Weighted Anderson clusters for the spin-½ Heisenberg chain of linked triangles

Each cell n ∈ ℤ has spins aₙ, bₙ and cₙ of length ½ (ħ = 1), and

H = Σₙ [aₙ·bₙ + bₙ·cₙ + aₙ·cₙ + 0.5 cₙ·aₙ₊₁].

Bound the ground-state energy per cell, e, by sharing each coupling among its copies in a finite cluster, equally and then optimally.

Gaps come from the printed, rounded bounds.

If the translates of K add up to H, then e is at least K's lowest level. All bounds are verified and rounded outwards. On the consecutive sites a₁, b₁, c₁, a₂ (written a₁…a₂), equal shares give

K = a₁·b₁ + b₁·c₁ + a₁·c₁ + (1/2) c₁·a₂.

For total spin 0, with a₁ + b₁ of length 0 or 1, the matrix is [[−9/8, 0], [0, −5/8]]. The sectors of K begin at −1.125 for total spin 0 (2 multiplets), −0.832 for 1 (3) and 0.875 for 2 (1). So e ≥ −1.125.

On a₁…b₂, equal shares give

K = (1/2) (a₁·b₁ + a₂·b₂ + c₁·a₂) + b₁·c₁ + a₁·c₁.

The sectors of K begin at −1.285 for total spin ½ (5 multiplets), −0.840 for 3/2 (4) and 0.875 for 5/2 (1). The lowest is a root of 512λ³ + 704λ² − 136λ − 251. So e ≥ −1.285.

The lowest multiplet has ⟨a₁·b₁⟩ = 0.25 and ⟨a₂·b₂⟩ = −0.72. To first order, moving part of a positive coupling to a copy with a higher mean raises the level. Optimizing and rounding gives

K = 0.8 a₁·b₁ + 0.2 a₂·b₂ + b₁·c₁ + a₁·c₁ + 0.5 c₁·a₂.

The sectors of K begin at −1.001 for total spin ½, −0.835 for 3/2 and 0.875 for 5/2. The lowest is a root of 2560λ³ + 2752λ² − 776λ − 967. So e ≥ −1.001.

Matrix-product states of bond dimension χ give e ≤ −0.941 (χ = 2), −0.9572 (χ = 4), −0.9609 (χ = 8) and −0.9610 (χ = 16 to 48). For 13 of the 30 clusters tried, picked by their results, the table has the lower bound with equal shares, that level's total spin, and the bound with optimized shares. A gap is the distance to −0.9610 as a fraction of |e| ≈ 0.9610.

cluster | spins | states | equal shares | total spin | gap | optimized | gap | time
a₁…a₂ | 4 | 16 | −1.125 | 0 | 17% | −1.125 | 17% | 0.01 s
c₁…a₃ | 5 | 32 | −0.996 | ½ | 3.6% | −0.996 | 3.6% | 0.01 s
a₁…c₂ | 6 | 64 | −1.125 | 0 | 17% | −0.996 | 3.6% | 0.02 s
a₁…a₃ | 7 | 128 | −1.009 | ½ | 5.0% | −0.978 | 1.8% | 0.03 s
c₁…a₄ | 8 | 256 | −1.012 | 0 | 5.3% | −0.978 | 1.8% | 0.09 s
a₁…c₃ | 9 | 512 | −1.020 | ½ | 6.1% | −0.972 | 1.1% | 0.1 s
a₁…a₄ | 10 | 1024 | −1.016 | 0 | 5.7% | −0.9705 | 0.99% | 0.3 s
b₁…b₄ | 10 | 1024 | −1.276 | 0 | 33% | −0.974 | 1.4% | 0.3 s
c₁…c₄ | 10 | 1024 | −1.016 | 0 | 5.7% | −0.9705 | 0.99% | 0.3 s
c₁…a₅ | 11 | 2048 | −0.984 | ½ | 2.4% | −0.9683 | 0.76% | 0.3 s
a₁…c₄ | 12 | 4096 | −1.020 | 0 | 6.1% | −0.9681 | 0.74% | 0.9 s
a₁…a₅ | 13 | 8192 | −0.990 | ½ | 3.0% | −0.9663 | 0.55% | 1 s
c₁…a₆ | 14 | 16384 | −0.991 | 0 | 3.1% | −0.9662 | 0.54% | 5 s

So −0.9662 ≤ e ≤ −0.9610. The lower bound comes from the row c₁…a₆, by a separate certificate that is not printed. Optimized, a₁…a₃ already beats the −0.984 of eleven spins with equal shares. The cluster b₁…b₄, which cuts a₁·b₁, a₁·c₁ on the left and b₄·c₄, a₄·c₄ on the right, leaves an optimized gap of 0.0130, which is 1.4 times the 0.0095 of a₁…a₄, which cuts c₀·a₁ on the left and a₄·b₄, a₄·c₄ on the right. On c₁…a₅ optimizing gains 0.0157. With the rest kept equal, reweighting aₙ·bₙ, bₙ·cₙ and aₙ·cₙ alone recovers 44% of the unrounded gain; cₙ·aₙ₊₁ alone, 79% (separate gains need not add up).

On c₁…a₆, the rounded shares below, listed from left to right, prove e ≥ −0.9663. This cluster's −0.9662 in the table above uses the shares before rounding. At the optimum, some state of the lowest level gives all copies of a term one mean. The means are uncertified.

term | copies' means at equal shares | new shares | common mean at the optimum | trial state
aₙ·bₙ | −0.07, −0.68, −0.08, −0.68 | 0.121, 0.353, 0.374, 0.152 | −0.381 | −0.376
bₙ·cₙ | −0.68, −0.08, −0.68, −0.07 | 0.153, 0.375, 0.352, 0.12 | −0.381 | −0.376
aₙ·cₙ | 0.01, 0.02, 0.02, 0.01 | 0.138, 0.363, 0.361, 0.138 | 0.030 | 0.021
cₙ·aₙ₊₁ | −0.73, −0.19, −0.70, −0.19, −0.73 | 0.015, 0.132, 0.207, 0.131, 0.015 | −0.470 | −0.460

Periodic rings have the uncertified energies per cell −0.9428 for 3 cells (above [−0.9662, −0.9610]), −0.9667 for 4 (below) and −0.9524 for 5 (above).

With coupling J on cₙ·aₙ₊₁, the cluster a₁…b₂ has these rounded best shares. The upper bounds use χ ≤ 16.

J | equal-share bound | shares of aₙ·bₙ | e ≥ | e ≤
0.25 | −1.259 | 0.9, 0.1 | −0.872 | −0.850
0.75 | −1.332 | 0.75, 0.25 | −1.144 | −1.081
1 | −1.398 | 0.65, 0.35 | −1.269 | −1.210
1.5 | −1.586 | 0.54, 0.46 | −1.561 | −1.494